Keeping one direction of a positive remainder for a quadratic-plus-quartic potential in three dimensions

(a) A particle in three dimensions has H = −∇² + V with V = 9r⁴ − r²/4 (ħ²/2m = 1). E₀ is its lowest energy. Compare V with a solvable potential, then improve that bound by the Cauchy–Schwarz inequality.
(b) As in (a), with V = 9r⁴ − 2r².
(c) As in (a), with V = 9r⁴ − 9r².

Bounds are rounded outwards (lower ones down, upper ones up). Percentages come from the rounded numbers as printed.

(a) The ground state has no node, so work among radial states. Here ∇²ψ = ψ″ + 2ψ′/r, with weight r².

With the harmonic potential V₀ = 16r², H₀ has levels eₙ = 4(4n + 3). It has φ = e^(−2r²) at energy e₀ = 12 and a gap Δ = 16 above it. The remainder P = V − V₀ + 59/8 is nonnegative,
  V − V₀ + 59/8 = 9r⁴ − 65r²/4 + 59/8 = 9(r² − 65/72)² + 23/576 ≥ 0
and dropping it gives E₀ ≥ 12 − 59/8 = 37/8.

Keep instead P ≥ |Pφ⟩⟨Pφ|/⟨P⟩ and H₀ ≥ e₀ + Δ(1 − |φ⟩⟨φ|). Their sum exceeds e₀ by at least the lower eigenvalue δ of a 2 × 2 matrix on the span of φ and Pφ, with trace Δ + ⟨P²⟩/⟨P⟩ and determinant Δ⟨P⟩. Averaging over the normalized φ², ⟨rⁿ⁺²⟩/⟨rⁿ⟩ = (n + 3)/8, so ⟨r²⟩ = 3/8, ⟨r⁴⟩ = 15/64, ⟨r⁶⟩ = 105/512 and ⟨r⁸⟩ = 945/4096. Then
  ⟨P⟩ = ⟨9r⁴ − 65r²/4 + 59/8⟩ = 135/64 − 195/32 + 59/8 = 217/64
  ⟨P²⟩ = ⟨81r⁸ − 585r⁶/2 + 6349r⁴/16 − 3835r²/16 + 3481/64⟩ = 76545/4096 − 61425/1024 + 95235/1024 − 11505/128 + 3481/64 = 66409/4096
  trace = 16 + (66409/4096)/(217/64) = 41231/1984 and determinant = 217/4
so E₀ ≥ 37/8 + δ = 37/8 + 41231/3968 − √((41231/3968)² − 217/4) > 7.686. From above, φ itself gives E₀ ≤ 37/8 + 217/64 = 513/64 < 8.016.

Take ψ = (1 + r²)φ with φ = e^(−9r²/4), so that ψ′/φ = −9r³/2 − 5r/2. Averaging over the normalized φ², ⟨rⁿ⁺²⟩/⟨rⁿ⟩ = (n + 3)/9, so ⟨r²⟩ = 1/3, ⟨r⁴⟩ = 5/27, ⟨r⁶⟩ = 35/243 and ⟨r⁸⟩ = 35/243. Then
  norm = ⟨r⁴ + 2r² + 1⟩ = 5/27 + 2/3 + 1 = 50/27
  kinetic = ⟨81r⁶/4 + 45r⁴/2 + 25r²/4⟩ = 35/12 + 25/6 + 25/12 = 55/6
  potential = ⟨9r⁸ + 71r⁶/4 + 17r⁴/2 − r²/4⟩ = 35/27 + 2485/972 + 85/54 − 1/12 = 2597/486
and E₀ ≤ (55/6 + 2597/486)/(50/27) = 1763/225 < 7.836.

So 7.686 ≤ E₀ ≤ 7.836, a gap of 1.9% of the zero-point energy (7.80). Numerically (uncertified) E₀ ≈ 7.7949. On the same scale the lower bounds 4.625 and 7.686 miss it by 41% and 1.4%, and the upper bounds 8.016 and 7.836 by 2.8% and 0.53%. The projection recovers 97% of what dropping P lost.

(b) With the harmonic potential V₀ = 16r², H₀ has levels eₙ = 4(4n + 3). It has φ = e^(−2r²) at energy e₀ = 12 and a gap Δ = 16 above it. The remainder P = V − V₀ + 9 is nonnegative,
  V − V₀ + 9 = 9r⁴ − 18r² + 9 = 9(r² − 1)² ≥ 0
and dropping it gives E₀ ≥ 12 − 9 = 3.

Averaging over the normalized φ², ⟨rⁿ⁺²⟩/⟨rⁿ⟩ = (n + 3)/8, so ⟨r²⟩ = 3/8, ⟨r⁴⟩ = 15/64, ⟨r⁶⟩ = 105/512 and ⟨r⁸⟩ = 945/4096. Then
  ⟨P⟩ = ⟨9r⁴ − 18r² + 9⟩ = 135/64 − 27/4 + 9 = 279/64
  ⟨P²⟩ = ⟨81r⁸ − 324r⁶ + 486r⁴ − 324r² + 81⟩ = 76545/4096 − 8505/128 + 3645/32 − 243/2 + 81 = 105057/4096
  trace = 16 + (105057/4096)/(279/64) = 43417/1984 and determinant = 279/4
so E₀ ≥ 3 + δ = 3 + 43417/3968 − √((43417/3968)² − 279/4) > 6.872. From above, φ itself gives E₀ ≤ 3 + 279/64 = 471/64 < 7.360.

Take ψ = (1 + 2r²)φ with φ = e^(−5r²/2), so that ψ′/φ = −10r³ − r. Averaging over the normalized φ², ⟨rⁿ⁺²⟩/⟨rⁿ⟩ = (n + 3)/10, so ⟨r²⟩ = 3/10, ⟨r⁴⟩ = 3/20, ⟨r⁶⟩ = 21/200 and ⟨r⁸⟩ = 189/2000. Then
  norm = ⟨4r⁴ + 4r² + 1⟩ = 3/5 + 6/5 + 1 = 14/5
  kinetic = ⟨100r⁶ + 20r⁴ + r²⟩ = 21/2 + 3 + 3/10 = 69/5
  potential = ⟨36r⁸ + 28r⁶ + r⁴ − 2r²⟩ = 1701/500 + 147/50 + 3/20 − 3/5 = 1473/250
and E₀ ≤ (69/5 + 1473/250)/(14/5) = 4923/700 < 7.033.

So 6.872 ≤ E₀ ≤ 7.033, a gap of 2.3% of the zero-point energy (7.12). Numerically (uncertified) E₀ ≈ 7.0100. On the same scale the lower bounds 3.000 and 6.872 miss it by 56% and 1.9%, and the upper bounds 7.360 and 7.033 by 4.9% and 0.32%. The projection recovers 97% of what dropping P lost.

(c) With the harmonic potential V₀ = 9r², H₀ has levels eₙ = 3(4n + 3). It has φ = e^(−3r²/2) at energy e₀ = 9 and a gap Δ = 12 above it. The remainder P = V − V₀ + 9 is nonnegative,
  V − V₀ + 9 = 9r⁴ − 18r² + 9 = 9(r² − 1)² ≥ 0
and dropping it gives E₀ ≥ 9 − 9 = 0.

Averaging over the normalized φ², ⟨rⁿ⁺²⟩/⟨rⁿ⟩ = (n + 3)/6, so ⟨r²⟩ = 1/2, ⟨r⁴⟩ = 5/12, ⟨r⁶⟩ = 35/72 and ⟨r⁸⟩ = 35/48. Then
  ⟨P⟩ = ⟨9r⁴ − 18r² + 9⟩ = 15/4 − 9 + 9 = 15/4
  ⟨P²⟩ = ⟨81r⁸ − 324r⁶ + 486r⁴ − 324r² + 81⟩ = 945/16 − 315/2 + 405/2 − 162 + 81 = 369/16
  trace = 12 + (369/16)/(15/4) = 363/20 and determinant = 45
so E₀ ≥ δ = 363/40 − √((363/40)² − 45) > 2.963. From above, φ itself gives E₀ ≤ 15/4 = 3.75.

Take ψ = (1 + 5r²/2)φ with φ = e^(−9r²/4), so that ψ′/φ = r/2 − 45r³/4. Averaging over the normalized φ², ⟨rⁿ⁺²⟩/⟨rⁿ⟩ = (n + 3)/9, so ⟨r²⟩ = 1/3, ⟨r⁴⟩ = 5/27, ⟨r⁶⟩ = 35/243 and ⟨r⁸⟩ = 35/243. Then
  norm = ⟨25r⁴/4 + 5r² + 1⟩ = 125/108 + 5/3 + 1 = 413/108
  kinetic = ⟨2025r⁶/16 − 45r⁴/4 + r²/4⟩ = 875/48 − 25/12 + 1/12 = 779/48
  potential = ⟨225r⁸/4 − 45r⁶/4 − 36r⁴ − 9r²⟩ = 875/108 − 175/108 − 20/3 − 3 = −86/27
and E₀ ≤ (779/48 − 86/27)/(413/108) = 805/236 < 3.412.

So 2.963 ≤ E₀ ≤ 3.412, a gap of 8.0% of the zero-point energy (5.61). Numerically (uncertified) E₀ ≈ 3.3590. On the same scale the lower bounds 0.000 and 2.963 miss it by 60% and 7.1%, and the upper bounds 3.750 and 3.412 by 7.0% and 0.94%. The projection recovers 88% of what dropping P lost.